24 spin-polarized electrons on Haldane's sphere at 2l = 37 with Coulomb repulsion in the n = 2 level

N = 24 spin-polarized electrons share the 38 orbitals of one Landau level on a sphere, a finite shell with l = 37/2. That is one flux quantum above the value 2l = (3/2) N of the conjugate Laughlin ν = 2/3 state. With n_m the number of pairs of angular momentum 2l − m (m odd), and Haldane's pseudopotentials V_m as coefficients,
H = 0.4028 n₁ + 0.3614 n₃ + 0.3034 n₅ + 0.2425 n₇ + 0.2117 n₉ + 0.1919 n₁₁ + 0.1779 n₁₃ + 0.1674 n₁₅ + 0.1593 n₁₇ + 0.1529 n₁₉ + 0.1478 n₂₁ + 0.1437 n₂₃ + 0.1404 n₂₅ + 0.1377 n₂₇ + 0.1356 n₂₉ + 0.134 n₃₁ + 0.1329 n₃₃ + 0.1322 n₃₅ + 0.1319 n₃₇.
These are the rounded values for 1/r (in units of e²/εℓ) in the n = 2 Landau level, with r the chord in magnetic lengths ℓ and radius √(33/2). There is no neutralizing background. Bound the ground-state energy E.

Bounds are rounded outwards (lower ones down, upper ones up), and the certificate's constant down. Gaps come from the printed numbers, and the shares of the excess are rounded to sum to 100%.

The 19 numbers n_m ≥ 0 sum to 276. Spread evenly over the pair states they give 63.214, the mean energy of all 9.7×10⁹ states. The occupations 00111111111110000000001111111111111000 of the L_z orbitals give E ≤ 62.164. An unrestricted determinant (0.5 s) gives E ≤ 62.115. Gaps to the best upper bound are given as shares of the 1.099 gained below that mean.

Minimizing ⟨H⟩ over mean n_m, under conditions that every state obeys, bounds E from below. The rank-k density multipole has the square G_k = 24 + 2 Σ R_k(m) n_m ≥ 0, where the 6j symbol in R_k(m) = 38(−1)^m{37/2 37/2 37−m; 37/2 37/2 k} makes it a polynomial in x = (37 − m)(38 − m)/721.5 − 1: R₁ = x, R₂ = (1443 x² + 2 x − 481)/960. The 14 holes form h_m = n_m − (5/19) w_m ≥ 0 pairs in a channel of w_m states, so n₁ ≥ 365/19, n₃ ≥ 345/19, n₅ ≥ 325/19 and so on.
With G₁ alone, the minimum 52.514 has n₁₁ ≈ 243.88 and n₁₃ = 546/17, where R₁ ≈ −0.027, −0.168 and G₁ = 0. Dually, with rounded multipliers, every V_m ≥ 0.1945 + 0.0990 R₁, and Σ R_k n_m ≥ −12, so E ≥ 276·0.1945 − 12·0.0990 ≥ 52.494.
With G₁ and G₂ alone, the minimum 58.668 has n₇ ≈ 184.62, n₉ ≈ 23.13 and n₃₇ ≈ 68.25, where R₂ ≈ −0.375, −0.477, 1.000 and G₁ = G₂ = 0. Dually, again with rounded multipliers, every V_m ≥ 0.2217 + 0.1504 R₁ + 0.0606 R₂, so E ≥ 276·0.2217 − 12·0.2110 ≥ 58.657.
With G₁, …, G₃ alone, the minimum 60.528 has n₁ ≈ 43.36, n₉ ≈ 144.45, n₂₃ ≈ 30.99 and n₂₅ ≈ 57.21, where R₃ ≈ 0.256, −0.188, 0.175, −0.025 and G₁ = G₂ = G₃ = 0.
With G₁, …, G₆ alone, the minimum 60.591 has n₁ ≈ 44.78, n₉ ≈ 135.98, n₁₉ ≈ 11.04, n₂₁ ≈ 61.16 and n₃₇ ≈ 23.04, where R₆ ≈ −0.418, −0.201, 0.310, 0.125, 1.000 and G₁ = G₂ = G₃ = G₆ = 0.
Each row gives the bound, and the multipole that its minimum violates most, both from unrounded n_m.
conditions | E ≥ | gap | worst multipole | time
G_k, k ≤ 1 | 52.514 | 874% | G₂ = −249 | 1 ms
G_k, k ≤ 2 | 58.668 | 314% | G₃ = −261 | 1 ms
G_k, k ≤ 3 | 60.528 | 144% | G₆ = −121 | 2 ms
G_k, k ≤ 4 | 60.528 | 144% | G₆ = −121 | 2 ms
G_k, k ≤ 5 | 60.528 | 144% | G₆ = −121 | 3 ms
G_k, k ≤ 6 | 60.591 | 139% | G₇ = −179 | 3 ms
G_k, k ≤ 8 | 61.251 | 79% | G₉ = −113 | 7 ms
G_k, k ≤ 10 | 61.479 | 58% | G₁₃ = −72 | 10 ms
G_k, k ≤ 12 | 61.484 | 57% | G₁₃ = −82 | 10 ms
G_k, k ≤ 16 | 61.567 | 50% | G₁₉ = −35 | 20 ms
G_k, k ≤ 20 | 61.578 | 49% | G₂₅ = −8.5 | 40 ms
G_k, k ≤ 28 | 61.580 | 49% | G₃₃ = −1.6 | 70 ms
G_k, k ≤ 37 | 61.581 | 49% | all ≥ 0 | 90 ms
all G_k, holes | 61.677 | 40% | all ≥ 0 | 90 ms
Onsager's choice, subtracting the potential's own multipole expansion, gives 60.320 (gap 163%).

A rounded certificate for the full linear program subtracts
0.07728 G₁ + 0.03578 G₂ + 0.00897 G₃ + 0.00068 G₅ + 0.00276 G₆ + 0.00269 G₇ + 0.00098 G₈ + 0.00005 G₂₁ + 0.00027 G₂₂ + 0.00033 G₂₃ + 0.00011 G₂₈ + 0.02293 h₃ + 0.01748 h₅ + 0.00044 h₁₉ + 0.00042 h₂₁ + 0.00031 h₂₃ + 0.00015 h₂₅ + 0.00005 h₃₃
from H, leaving the constant −2.390837 and pair energies ≥ 0.232100. So E ≥ 276·0.232100 − 2.390837 ≥ 61.668. The best trial state's excess of 0.447 over that sits, by unrounded values, in h₅ (26%), h₃ (20%), G₂ (16%), G₁ (13%), G₃ (10%) and G₇ (4%), with the other 11% in smaller terms. The unrounded certificate, which isn't printed, proves the stronger 61.677.

For cubic O, O†O + OO† has no three-body part, so it constrains the n_m too. Its positivity for O = a†a†a† (T1: 51 blocks up to 6×6, 0.2 s) gives 61.698 (gap 38%). Adding O = a†a†a (T2: 55 blocks up to 19×19, 0.4 s) gives 61.882 (gap 21%). In all, 61.882 ≤ E ≤ 62.115, with the lower bound from the run with T2, whose own certificate isn't printed.

The mean n_m for m ≤ 19 at each optimum, and the structure factor from all the unrounded n_m (uncertified):
m | x | spread evenly | linear program | + T1, T2 | best trial
1 | 0.85 | 28.66 | 30.51 | 28.46 | 27.80
3 | 0.65 | 27.09 | 18.16 | 20.61 | 22.05
5 | 0.46 | 25.52 | 17.11 | 20.15 | 23.60
7 | 0.29 | 23.95 | 26.30 | 29.94 | 25.21
9 | 0.13 | 22.38 | 38.42 | 24.20 | 25.50
11 | −0.03 | 20.81 | 14.20 | 25.89 | 24.04
13 | −0.17 | 19.24 | 29.12 | 21.95 | 21.35
15 | −0.30 | 17.67 | 22.51 | 18.51 | 18.51
17 | −0.42 | 16.10 | 12.62 | 15.26 | 15.59
19 | −0.53 | 14.53 | 9.74 | 12.11 | 13.04
G_k/24 for k = 1, …, 12, linear program: 0, 0, 0, 2.26, 0, 0, 0, 0, 0.35, 0.88, 0.24, 0.10.
+ T1, T2: 0.003, 0.03, 0.13, 1.52, 0.29, 0.19, 0.15, 0.21, 0.34, 0.51, 0.53, 0.42.
Best trial: 0.03, 0.08, 0.21, 1.18, 0.31, 0.27, 0.29, 0.32, 0.36, 0.40, 0.43, 0.46.

Adding ⟨H⟩ ≤ 62.116 (just above the upper bound) and extremizing each quantity proves that every ground state has 22.62 ≤ ⟨n₁⟩ ≤ 31.02, 18.15 ≤ ⟨n₃⟩ ≤ 30.57, 3.22 ≤ ⟨G₄⟩ ≤ 39.71 and G₁ ≤ 2.99. As L(L + 1) = 360.75 G₁, its angular momentum is L ≤ 32, out of a possible 168.